A moment bootstrap for the infinite-U Hubbard model on the anisotropic triangular lattice at n = 1/4

Spin-½ electrons move on an infinite two-dimensional lattice, and the operators c are projected so that no site is doubly occupied. The bond vectors, in the lattice basis, are of two types:
  α (sides): (1,0), (0,1), with t = −1
  β (one diagonal): (1,1), with t = −0.7
Each site has six bonds.

  H = −Σ_bonds t T_ij,

with T_ij = Σ_σ (c†_iσ c_jσ + h.c.) and n_i = n_i↑ + n_i↓. There are n = 1/4 electrons per site, and e is the ground-state energy per site. Which families of operators raise the lower bound on e most?

Bounds on e are rounded outwards (lower ones down, upper ones up), and a tiny safety margin can shift even round values. Gaps and percentages come from the rounded bounds.

For any operators O_a, the matrix ⟨O_a† O_b⟩ is positive semidefinite. The expectation values (moments) of a ground state averaged over the symmetries of H obey this. So the least energy of all symmetric moments that do, and that have the given density, is a lower bound, which a sum of squares certifies. Sites are named by position, so 10 is the site at (1,0). The equation of motion
  [c↑(11), H] = 0.7 [c↑(00) + c↑(22)] + [c↑(01) + c↑(10) + c↑(12) + c↑(21)] − 0.35 n(11) [c↑(00) + c↑(22)] + 0.7(S(11)·σ [c(00) + c(22)])↑ − 0.5 n(11) [c↑(01) + c↑(10) + c↑(12) + c↑(21)] + (S(11)·σ [c(01) + c(10) + c(12) + c(21)])↑
suggests which O to try, with S_i the spin at i and σ the Pauli matrices.

Positive density matrices on single bonds, kept throughout, give e ≥ −1.35001. At that optimum the amplitudes g = ⟨c†_i↑ c_j↑⟩ around a site have Σg² = 6 × 0.125² ≈ 0.094, within Pauli's limit ⟨n↑⟩(1 − ⟨n↑⟩) = 0.125 × 0.875 ≈ 0.109. Operators are taken from windows: those of radius 0 to 2, counted in bonds, around the sites 00 01 02 10 11 12 hold 6, 18 and 36 sites. Taking as O every c_i and c†_i in the largest window gives −0.65987. That optimum has Σg² = 4 × 0.0856² + 2 × 0.0089² ≈ 0.029. The site is empty, spin up or spin down with probabilities 0.750, 0.125 and 0.125, and Cauchy–Schwarz limits Σg² to 0.750 × 0.125 ≈ 0.094. With windows of radius 0, 1 and 2 this bound is −0.70715, −0.68989 and −0.65987.

Upper bounds come from trial states. Uncorrelated sites, filled at random, have energy 0. A Fermi sea with one fixed spin direction on each site (a net spin of 0.12 per site) gives e ≤ −0.58128. Separate strips holding 5/6 of the bonds, in matrix-product states of bond dimension 50, give e ≤ −0.54173. A gap is the distance from a lower bound to −0.58128, relative to the energy 0.58128 gained over the uncorrelated sites.

Each round now tries every remaining family and keeps the best. One-site operators fill the window of radius 1, and the others that of radius 0, which has 9 bonds. Here a pair i, j is a bond; a triple i, j, k is any three connected sites; l is two bonds from i; ñ_i = n_i − 2/3. Adjoints and all spin components are included. The 4-site ρ is the density matrix of the sites 00 01 10 11. Trials above a size limit were skipped. Each entry is the rise of the rounded lower bound, in percent of the distance 0.07859 from −0.65987 to the upper bound, and 0 stands for anything under 0.05.
family | new moments at first | round 1 | round 2 | round 3 | round 4
{n_i, S_i, c†_i c_j} | 121 | 0 | 0.6 | 0.2 | 0
c_i c_j | 28 | 0 | 0 | 0 | 0
ñ_i c_j | 116 | 2.8 | 2.0 | 1.8 | 0.8
S_i c_j | 149 | 8.4 | kept | kept | kept
ñ_i ñ_j | 15 | 0 | 0 | 0 | 0
c†_i c_j c_k | 835 | 8.0 | 10.0 | kept | kept
ñ_i ñ_j c_k | 381 | 0 | 2.0 | not tried | not tried
c†_i c_l | 23 | 0 | 0 | 0 | 0
S_i c_l | 130 | 3.1 | 6.2 | 2.2 | kept
4-site ρ | 36 | 0 | 1.0 | 0.4 | 0.1
Once S_i c_j is in, the gain from ñ_i ñ_j c_k grows from 0% to 2.0%.

In the ladder each row adds to those above it. The last columns are some uncertified means at one optimum. Sums and limits use their unrounded values.
added | moments | largest matrix | seconds for this solve alone | lower bound | gap | T_ij on α | T_ij on β | S_i·S_j on α | S_i·S_j on β | Σg² | its Cauchy–Schwarz limit
bonds only | 7 | 2 | <0.1 | −1.35001 | 132% | −0.500 | −0.500 | 0.000 | 0.000 | 0.094 | 0.094
c_i | 43 | 36 | <0.1 | −0.65987 | 14% | −0.342 | 0.036 | −0.011 | −0.030 | 0.029 | 0.094
S_i c_j | 192 | 54 | 0.1 | −0.65330 | 12% | −0.332 | 0.014 | 0.0004 | −0.010 | 0.028 | 0.094
c†_i c_j c_k | 1052 | 126 | 3 | −0.64543 | 11% | −0.322 | −0.002 | 0.001 | −0.002 | 0.026 | 0.094
S_i c_l | 1165 | 136 | 3 | −0.64373 | 11% | −0.321 | −0.004 | 0.002 | −0.001 | 0.026 | 0.094
ñ_i c_j | 1314 | 154 | 5 | −0.64311 | 11% | −0.320 | −0.005 | 0.002 | −0.0005 | 0.026 | 0.094

From the bound −0.64311 after round 4, leaving out c_i costs 0.06404; c†_i c_j c_k costs 0.00377; S_i c_j costs 0.00130; S_i c_l costs 0.00094; ñ_i c_j costs 0.00062.

The gap 0.06183 of the best bound splits among the terms of H by the difference of their uncertified means:
term | coefficient per site | mean in the bound | in the best trial state | part of the gap
T_ij on α bonds | 2 | −0.320 | −0.288 | 0.064
T_ij on β bonds | 0.7 | −0.005 | −0.008 | −0.002

Result: −0.64311 ≤ e ≤ −0.58128, a gap of 11%.